The order of the levels of a power plus a logarithm

In the continuum in three dimensions, H = −∇² + V(r) (ħ = 1, mass ½), with V(r) = √r + 15 ln r. A level's label starts with its number of radial nodes plus one. In what order do the lowest levels come, and how short a proof does each step have?

Bounds are rounded outwards (lower ones down, upper ones up), and each staircase's heights away from the curve that it bounds, sometimes with an extra margin. Gaps between levels come from the printed numbers.

At a fixed energy ε, w = √r times the radial function obeys w″ = Qw in the variable ln r, with Q = (ℓ + ½)² + r²(V − ε). By Sturm's theorem its zeros count the sector's levels below ε, and raising Q can only remove zeros. So a staircase above Q can prove that one level is below ε, and a staircase below Q that the next is above. The table lists consecutive levels from a validated integration, with the running number of states, not counting spin. It then gives the uncertified kinetic energy, the gap to the next level, between the middles of their intervals and relative to the lower one's kinetic energy, a separating ε, and the fewest steps found for the two staircases, with at most 60 each and round radii.

level | E between | states | ⟨T⟩ | gap | ε | steps
1s | −3.957 and −3.956 | 1 | 7.67 | 120% | 2 | 5 + 3
1p | 5.220 and 5.221 | 4 | 7.73 | 42% | 7 | 9 + 16
2s | 8.437 and 8.438 | 5 | 7.76 | 33% | 10 | 17 + 7
1d | 10.982 and 10.983 | 10 | 7.77 | 28% | 12.1 | 10 + 15
2p | 13.147 and 13.148 | 13 | 7.80 | 26% | 14.6 | 14 + 9
1f | 15.198 and 15.199 | 20 | 7.81 | 1.7% | – | none found
3s | 15.327 and 15.328 | 21 | 7.82 | 19% | 16.1 | 40 + 17
2d | 16.835 and 16.836 | 26 | 7.83 | 21% | 17.7 | 18 + 26
3p | 18.474 and 18.475 | 29 | 7.85 | – | – | –

Two of these pairs of staircases are written out below. On a step of height ±k², let a be k times its length in ln r. Then y = w′/w becomes k(y + k tanh a)/(k + y tanh a) for +k², and k(y − k tan a)/(k + y tan a) for −k². A finite first step starts w at y = k, and the last step adds a zero if it's entered with y < −k. A wall is an infinitely high step, which starts w at zero or ends the count. Each row gives the radius where a step ends, its height (proved in interval arithmetic), a, the new y and the zeros so far. The proof itself uses unrounded a and y.

For 1p < 7, Q = 2.25 − 7r² + r^(5/2) + 15r² ln r, and a staircase above Q must give at least one zero:
r | height | a | y | zeros
0.275 | 2.26 | – | 1.503 | 0
0.41 | 0.3 | 0.2188 | 1.019 | 0
0.54 | −1.06 | 0.2836 | 0.5580 | 0
0.67 | −2.27 | 0.3250 | 0.04480 | 0
1.1 | −3.22 | 0.8897 | −2.104 | 0
1.3 | −1 | 0.1671 | −3.523 | 0
1.6 | 5.62 | 0.4922 | −7.575 | 0
2.35 | 42.84 | 2.516 | 7.831 | 1
∞ | wall | – | – | 1

For 2s > 7, Q = 0.25 − 7r² + r^(5/2) + 15r² ln r, and a staircase below Q must give at most one zero:
r | height | a | y | zeros
0.037 | 0.17 | – | 0.4123 | 0
0.072 | 0.01 | 0.06657 | 0.3288 | 0
0.105 | −0.2 | 0.1687 | 0.2245 | 0
0.135 | −0.42 | 0.1629 | 0.1117 | 0
0.17 | −0.71 | 0.1942 | −0.05272 | 0
0.205 | −1.03 | 0.1900 | −0.2504 | 0
0.245 | −1.41 | 0.2117 | −0.5295 | 0
0.295 | −1.91 | 0.2567 | −0.9920 | 0
0.36 | −2.57 | 0.3192 | −1.913 | 0
0.45 | −3.46 | 0.4151 | −4.999 | 0
1.2 | −5.94 | 2.390 | −0.9342 | 1
1.35 | −4.32 | 0.2448 | −1.637 | 1
1.55 | −2.19 | 0.2044 | −2.523 | 1
1.75 | 2.21 | 0.1804 | −3.238 | 1
2.1 | 8.57 | 0.5337 | −3.934 | 1
∞ | 24.84 | – | k ≈ 4.984 | 1

For 2s < 10, Q = 0.25 − 10r² + r^(5/2) + 15r² ln r, and a staircase above Q must give at least two zeros:
r | height | a | y | zeros
0.084 | 0.26 | – | 0.5099 | 0
0.135 | −0.08 | 0.1342 | 0.3794 | 0
0.175 | −0.47 | 0.1779 | 0.2329 | 0
0.22 | −0.84 | 0.2097 | 0.03589 | 0
0.27 | −1.31 | 0.2344 | −0.2356 | 0
0.33 | −1.87 | 0.2744 | −0.6523 | 0
0.41 | −2.58 | 0.3487 | −1.450 | 0
0.76 | −3.57 | 1.166 | 7.402 | 1
0.92 | −7.39 | 0.5194 | 2.287 | 1
1.25 | −8.39 | 0.8879 | −0.6461 | 1
1.4 | −7.13 | 0.3026 | −1.601 | 1
1.55 | −4.99 | 0.2274 | −2.538 | 1
1.7 | −1.87 | 0.1263 | −3.549 | 1
1.9 | 3.89 | 0.2194 | −5.106 | 1
2.15 | 13.88 | 0.4605 | −8.545 | 1
2.85 | 60.35 | 2.190 | 13.33 | 2
∞ | wall | – | – | 2

For 1d > 10, Q = 6.25 − 10r² + r^(5/2) + 15r² ln r, and a staircase below Q must give no zeros:
r | height | a | y | zeros
0.45 | 1.93 | – | 1.389 | 0
0.62 | −0.05 | 0.07166 | 0.9497 | 0
0.78 | −1.57 | 0.2877 | 0.4729 | 0
1.5 | −2.86 | 1.106 | −1.861 | 0
1.85 | 0.18 | 0.08898 | −2.986 | 0
2.5 | 8.26 | 0.8654 | −3.568 | 0
∞ | 39.53 | – | k ≈ 6.287 | 0